Lehmann's bounds on two ¹Σ⁺ and two ³Σ⁺ levels of He₄H₂⁸⁺ (line, R = 1.25 bohr)

Two electrons move in the continuum around fixed nuclei: He(1), He(2), He(3), H(1), He(4) and H(2) lie on a line in that order, with spacing R, where R = 1.25. In atomic units Ĥ = h₁ + h₂ + 1/r₁₂, with h = −∇²/2 − 2/r_He(1) − 2/r_He(2) − 2/r_He(3) − 1/r_H(1) − 2/r_He(4) − 1/r_H(2). Energies omit the nuclear repulsion, 3·2/1.25 + 2·4/1.25 + 1/2.5 + 2/2.5 + 2·4/2.5 + 2·2/3.75 + 4/3.75 + 2/5 + 4/5 + 2/6.25 ≈ 19.253. The point group is C∞v, of whose rotations about the z axis only multiples of 45° are used to sort the states. In each of the sectors ¹Σ⁺ (totally symmetric) and ³Σ⁺, the levels are E₀ ≤ E₁ ≤ …, with each multiplet counted once. Enclose the lowest few together.

Energy bounds are rounded outwards (lower ones and ρ down, upper ones up), and certified gaps are rounded up. Heights above E₀ and their percentages come from the printed bounds.

The states of h below −2.23 are counted by the eigenvalues above 1 of its Birman–Schwinger kernel. Expanding that in 3036 Sturmians, with a bound on the rest, shows that eigenvalue number 25 is at most 0.999, so there are only 24: 10×σ + 5×π + 2×δ. Gaussian orbitals |i⟩ approximate those, and 4×σ + 2×π more allow for correlation. Bounds on their residuals prove h ≥ Σ eᵢ|i⟩⟨i| − 2.23(1 − P), where P projects on all 32. These are the main ones used below, with their radius about the centre of charge, their mean inverse distance from each kind of centre (which shows where they sit) and their e:

orbital | √⟨r²⟩ | ⟨1/r_He(1)⟩ | ⟨1/r_He(2)⟩ | ⟨1/r_He(3)⟩ | ⟨1/r_H(1)⟩ | ⟨1/r_He(4)⟩ | ⟨1/r_H(2)⟩ | e
1σ | 1.42 | 0.69 | 1.71 | 1.31 | 0.54 | 0.31 | 0.22 | −6.717
2σ | 1.60 | 0.75 | 1.05 | 1.34 | 0.79 | 0.50 | 0.28 | −5.878
3σ | 2.20 | 0.35 | 0.39 | 0.60 | 0.86 | 1.78 | 0.66 | −5.472
4σ | 2.45 | 1.60 | 1.00 | 0.62 | 0.49 | 0.39 | 0.24 | −4.765
5σ | 2.0 | 0.46 | 0.61 | 0.88 | 1.17 | 0.84 | 0.53 | −4.114

Without repulsion a configuration has its bare energy, the sum of its e. A state with an electron outside P is only known to lie above −6.717 − 2.23 = −8.947, a ceiling on every bound from these orbitals. Bazley's projection restores part of the repulsion: by Cauchy–Schwarz, 1/r₁₂ is at least the operator that is (Q r₁₂ Q)⁻¹ on a set Q of configurations and 0 elsewhere, so that replacement lowers every level.

Alone in Q, a configuration is lifted by 1/⟨r₁₂⟩, which is less than its true ⟨1/r₁₂⟩, while the others stay at their bare energies. The lowest few are:

sector | configuration | bare | ⟨r₁₂⟩ | bare + 1/⟨r₁₂⟩ | ⟨1/r₁₂⟩
¹Σ⁺ | (1σ)² | −6.717 − 6.717 = −13.434 | 1.176 | −12.58 | 1.16
¹Σ⁺ | 1σ 2σ | −6.717 − 5.878 = −12.595 | 1.292 | −11.82 | 1.16
¹Σ⁺ | 1σ 3σ | −6.717 − 5.472 = −12.189 | 2.975 | −11.85 | 0.472
¹Σ⁺ | (2σ)² | −5.878 − 5.878 = −11.756 | 1.837 | −11.21 | 0.841
¹Σ⁺ | 1σ 4σ | −6.717 − 4.765 = −11.482 | 1.818 | −10.93 | 0.863
³Σ⁺ | 1σ 2σ | −6.717 − 5.878 = −12.595 | 1.942 | −12.08 | 0.610
³Σ⁺ | 1σ 3σ | −6.717 − 5.472 = −12.189 | 3.039 | −11.86 | 0.385
³Σ⁺ | 1σ 4σ | −6.717 − 4.765 = −11.482 | 1.924 | −10.96 | 0.619
³Σ⁺ | 2σ 3σ | −5.878 − 5.472 = −11.350 | 3.115 | −11.03 | 0.387
³Σ⁺ | 1σ 5σ | −6.717 − 4.114 = −10.831 | 2.461 | −10.42 | 0.523

That projection supplies a ρ ≤ Eₙ. Take the lowest n Ritz functions ψ of K correlated Gaussians, with upper bounds λ and residuals r = (Ĥ − λ)ψ. If their matrix of (Ĥ − x)(Ĥ − ρ) has k negative eigenvalues, then at least k levels lie between x and ρ, so Eₙ₋ₖ > x. That is Lehmann's bound. Even with half its kinetic energy, h is certified to stay above −10.9. So with T the electrons' kinetic energy and any s > 0, Ĥ + c ≥ (T + s)/2 for c = 21.8 + s/2. Dividing the product by Ĥ + c gives a weighted bound, in which (ρ + c)μ takes the place of ‖r‖² when x is near λ, for a certified μ ≥ 2⟨r|(T + s)⁻¹|r⟩. For comparison, "one by one" estimates the gap from applying that to single functions from the top down, each taking as its ρ the better of the result for the level above and Bazley's bound on it.

¹Σ⁺ has 14·15/2 (σ⊗σ) + 7·8/2 (π⊗π) + 2·3/2 (δ⊗δ) = 136 configurations. With Q made from the lowest orbitals:

orbitals | size of Q | E₀ ≥ | E₁ ≥ | E₂ ≥
1 | 1 | −12.595 | −12.584 | −12.189
2 | 3 | −12.559 | −12.189 | −11.811
3 | 6 | −12.549 | −11.944 | −11.588
4 | 10 | −12.526 | −11.935 | −11.578
7 | 16 | −12.516 | −11.933 | −11.540
11 | 31 | −12.505 | −11.930 | −11.528
17 | 52 | −12.500 | −11.929 | −11.518
24 | 73 | −12.496 | −11.929 | −11.515
28 | 102 | −12.482 | −11.926 | −11.497
32 | 136 | −12.478 | −11.925 | −11.486

Take n = 2, ρ = −11.486, s = 5 and c = 24.3. In brackets is each Ritz value's gap to its weighted lower bound, with both rounded outwards:

K | λ₀ | λ₁ | seconds
8 | −12.015 (no bound) | −11.415 (no bound) | 0.5
16 | −12.159 (8.692) | −11.553 (2.823) | 1.1
32 | −12.216 (3.341) | −11.647 (1.484) | 2.2
64 | −12.240 (0.638) | −11.679 (0.796) | 5.9
128 | −12.245 (0.037) | −11.687 (0.238) | 19
256 | −12.2464 (0.0046) | −11.688 (0.030) | 62

At K = 256, the certified gaps compare with the estimates from the matrix's diagonal alone:

level | ‖r‖²/(ρ − λ) | unweighted gap | μ(ρ + c)/(ρ − λ) | weighted gap | one by one
E₀ | 0.713/0.7604 ≈ 0.94 | 3.3 | 0.000267·12.814/0.7604 ≈ 0.0045 | 0.0046 | 0.0063
E₁ | 0.764/0.202 ≈ 3.8 | 1.6 | 0.000449·12.814/0.202 ≈ 0.028 | 0.030 | 0.028

Unweighted, λ − ‖r‖²/(ρ − λ) is lower for the top function (about −15.49) than for the first (−13.19), and counting down from ρ gives the lowest bound to E₀.

level | leading configurations (uncertified) | best enclosure | height above E₀
E₀ | (1σ)² 90% | [−12.2510, −12.2464] | —
E₁ | 1σ 3σ 64%, 1σ 2σ 30% | [−11.718, −11.688] | [0.5284, 0.5630] (±3.2%)

³Σ⁺ has 14·13/2 (σ⊗σ) + 7·6/2 (π⊗π) + 2·1/2 (δ⊗δ) = 113 configurations. With Q made from the lowest orbitals:

orbitals | size of Q | E₀ ≥ | E₁ ≥ | E₂ ≥
2 | 1 | −12.189 | −12.080 | −11.482
3 | 3 | −12.080 | −11.820 | −11.482
4 | 6 | −12.066 | −11.808 | −10.994
7 | 10 | −12.064 | −11.794 | −10.982
11 | 22 | −12.062 | −11.793 | −10.981
17 | 39 | −12.060 | −11.791 | −10.979
24 | 56 | −12.059 | −11.790 | −10.979
28 | 82 | −12.056 | −11.788 | −10.977
32 | 113 | −12.054 | −11.786 | −10.977

Take n = 2, ρ = −10.977, s = 5 and c = 24.3. In brackets is each Ritz value's gap to its weighted lower bound, with both rounded outwards:

K | λ₀ | λ₁ | seconds
8 | −11.618 (6.142) | −11.336 (4.538) | 0.5
16 | −11.751 (2.971) | −11.478 (2.251) | 1
32 | −11.824 (1.238) | −11.551 (0.900) | 2.0
64 | −11.846 (0.198) | −11.581 (0.320) | 5.1
128 | −11.851 (0.033) | −11.587 (0.055) | 16
256 | −11.8518 (0.0038) | −11.5885 (0.0070) | 58

At K = 256, the certified gaps compare with the estimates from the matrix's diagonal alone:

level | ‖r‖²/(ρ − λ) | unweighted gap | μ(ρ + c)/(ρ − λ) | weighted gap | one by one
E₀ | 0.637/0.8748 ≈ 0.73 | 0.91 | 0.000244·13.323/0.8748 ≈ 0.0037 | 0.0038 | 0.012
E₁ | 0.712/0.6115 ≈ 1.2 | 0.99 | 0.000318·13.323/0.6115 ≈ 0.0069 | 0.0070 | 0.0069

level | leading configurations (uncertified) | best enclosure | height above E₀
E₀ | 1σ 2σ 90%, 1σ 3σ 7% | [−11.8556, −11.8518] | —
E₁ | 1σ 3σ 91%, 1σ 2σ 7% | [−11.5955, −11.5885] | [0.2563, 0.2671] (±2.1%)